Particular solutions in a convex triangle

The vertices are A(0, 0), B(7, 1) and C(5, 6), anticlockwise. Enclose the lowest eigenvalues of the continuum −∇² with hard walls.

Bounds are rounded outwards (lower ones down, upper ones up), and the relative error ε is rounded up.

In polar coordinates about a corner, with θ = 0 on the next side and continuous across the polygon, write [ν] = J_ν(1.13r) sin νθ. If ν is a multiple of 180°/angle, this vanishes on both adjacent sides. The sum u of the terms below solves −∇²u = 1.13²u exactly, and is fitted to be small on the walls. Every fit starts from an accurate finite-element estimate of the level.

corner | angle | terms | r, θ at (4.5, 2.5) | value there
A | 42.06° | 0.75[4.279] − 0.17[8.558] | 5.148, 20.9° | 0.2915
B | 76.33° | 1.09[2.358] − 0.18[4.716] + 0.45[7.075] | 2.915, 37.2° | 0.4992
C | 61.61° | 0.48[2.922] + 0.18[5.843] | 3.536, 31.7° | 0.2082

side | u at its midpoint, corner by corner | proved bound on its size along the side
AB | 0.0122 | 0.015
BC | 0.0183 | 0.019
CA | 0.010 | 0.025

On the disc of radius 1.75 about (4.5, 2.5), the angular mean of u is 0.999 J₀(1.13r), whose square integrates to 0.999²π×1.75²(J₀² + J₁²), with J₀ = 0.237 and J₁ = 0.578 at the rim. So ‖u‖ ≥ 1.93. Then ε = (wall maximum)√area/‖u‖ ≤ 0.025√18.5/1.93 ≤ 0.056, and Moler–Payne puts a level between 1.13²/(1 ± ε), in [1.20, 1.36]. It is λ₁, since finite elements prove λ₂ ≥ 2.64. Longer sums, with the wavenumber refitted, give:

terms | relative error ε | lower | upper | time
8 | 0.038 | 1.238 | 1.337 | 50 ms
16 | 0.00045 | 1.2892 | 1.2905 | 90 ms
24 | 0.00012 | 1.28967 | 1.28999 | 0.1 s
32 | 3.2×10⁻⁵ | 1.289785 | 1.289868 | 0.1 s
40 | 1.5×10⁻⁵ | 1.289807 | 1.289846 | 0.2 s
48 | 6.5×10⁻⁶ | 1.289818 | 1.289835 | 0.2 s

With one corner left out and all 24 terms placed at the others, ε is 0.00057 without B (ν = 2.358), 4.1×10⁻⁵ without A (ν = 4.279) and 1.8×10⁻⁵ without C (ν = 2.922).

Higher levels are enclosed in the same way, and numbered by finite-element bounds on their neighbours.

level | the one before ≤ | the next ≥ | ε, 48 terms | enclosure
2 | 1.29 | 3.30 | 2.0×10⁻⁵ | 2.66701 to 2.66713
3 | 2.67 | 4.38 | 4.0×10⁻⁵ | 3.33849 to 3.33877
4 | 3.34 | 5.44 | 3.7×10⁻⁵ | 4.44944 to 4.44978